Diffusion coefficient of a lattice gas whose particles have two internal states

Each site of an infinite chain is empty (0) or holds one particle, in state X or Y. Strings of adjacent sites change at these rates:
X0 ⇌ 0X: 2 both ways
XY ⇌ YX: 1 both ways
X ⇌ Y: 1/2 forward, 1/6 back
In equilibrium the sites are independent, and 0, X, Y have probabilities 3/7, 1/7, 3/7. Particles are conserved, so there is no gap: if nothing else is conserved, hydrodynamics predicts that a wave of small wave number k relaxes at the rate Dk². Bound the Green–Kubo coefficient D.

Bounds are rounded outwards (lower ones down, upper ones up). Percentages come from the printed bounds, and the one after “at least” is rounded down.

The density is 4/7, and the particle number's variance per site is χ = 12/49. By the Varadhan–Spohn formula, Dχ is the infimum of ΣPc(d + δG)². The sum is over the forward moves, of probability P, rate c and particle displacement d, and δG is the change in any weighted count G of local patterns. G = 0 gives Dχ ≤ (3/49)(2) = 6/49, so D ≤ 1/2.

Upper bounds. Let N count a pattern, with * for any site. Scaling one count optimally removes b²/A, where b = ΣPc·d·δG and A = ΣPc·δG². For G = N(XY) − N(YX), the flux Pc splits by (d, δG), apart from (0, 0), as (0, −2): 27/2401, (0, −1): 114/2401, (0, 1): 6/343, (1, 0): 96/2401, (1, 1): 144/2401, (1, 2): 54/2401. The distinct gains from a pattern of up to 3 sites that contains no 0, alone or less its mirror image:
G | b | A | D ≤
N(XY) | 18/343 | 284/2401 | 0.4050
N(XXY) | 18/2401 | 0.02660 | 0.4914
N(XYY) | 54/2401 | 0.05591 | 0.4631
N(XY) − N(YX) | 36/343 | 624/2401 | 0.3270
N(XXY) − N(YXX) | 36/2401 | 0.03333 | 0.4725
N(XYY) − N(YYX) | 108/2401 | 0.1050 | 0.4214
Together, N(XY) − N(YX) and N(X*Y) − N(Y*X) have A = [[624,−216], [−216,516]]/2401 and b = (36/343, 0). The weights −A⁻¹b = (−0.472, −189/956) remove b·A⁻¹b, and give D ≤ 0.2976.

Lower bounds. Take other reversible rates a, of either sign, on the same moves, such that forward minus backward rates in a window equal h(window less its last site) − h(window less its first). Then ΣPa·δG = 0 for every G, and Cauchy–Schwarz gives Dχ ≥ (ΣPad)²/Σ(Pa²/c).
With each rule padded to 2 sites (an odd extra site goes on the right), take a = 1 for X0→0X, 1 for XY→YX, and otherwise 0. Then h = [X], where brackets test a pattern. So Dχ ≥ (3/49)²/(9/98), and D ≥ 1/6.
With each rule padded to 3 sites (an odd extra site goes on the right), take a = 9 for X00→0X0, 9 for X0X→0XX, 9 for X0Y→0XY, 5 for XY0→YX0, 5 for XYX→YXX, 5 for XYY→YXY, 3 for 0XX→0YX, 3 for 0XY→0YY, −3 for XX0→XY0, −3 for YX0→YY0, and otherwise 0. Then h = 9[X*] − 3[XX] − 3[XY] + [YX] + [YY]. So Dχ ≥ (27/49)²/(3615/686), and D ≥ 0.2352.

Optimizing over all patterns, or all such rates, within a window:
sites | independent choices of a | D ≥ | D ≤ | seconds
2 | 1 | 0.1666 | 0.3270 | <0.01
3 | 3 | 0.2352 | 0.2957 | 0.01
4 | 10 | 0.2432 | 0.2875 | 0.07
5 | 28 | 0.2685 | 0.2853 | 0.9
6 | 87 | 0.2719 | – | 1

So 0.2719 ≤ D ≤ 0.2853, a width of 4.7% of the upper bound. The uncorrelated estimate G = 0 is too high by at least 75%. With the same rates at other densities (a on 5 sites, G on 4):
density | bound from G = 0 | D ≥ | D ≤
4/31 | 0.5000 | 0.4411 | 0.4479
4/13 | 0.5000 | 0.3664 | 0.3798
4/5 | 0.5000 | 0.1935 | 0.2145
12/13 | 0.5000 | 0.1565 | 0.1777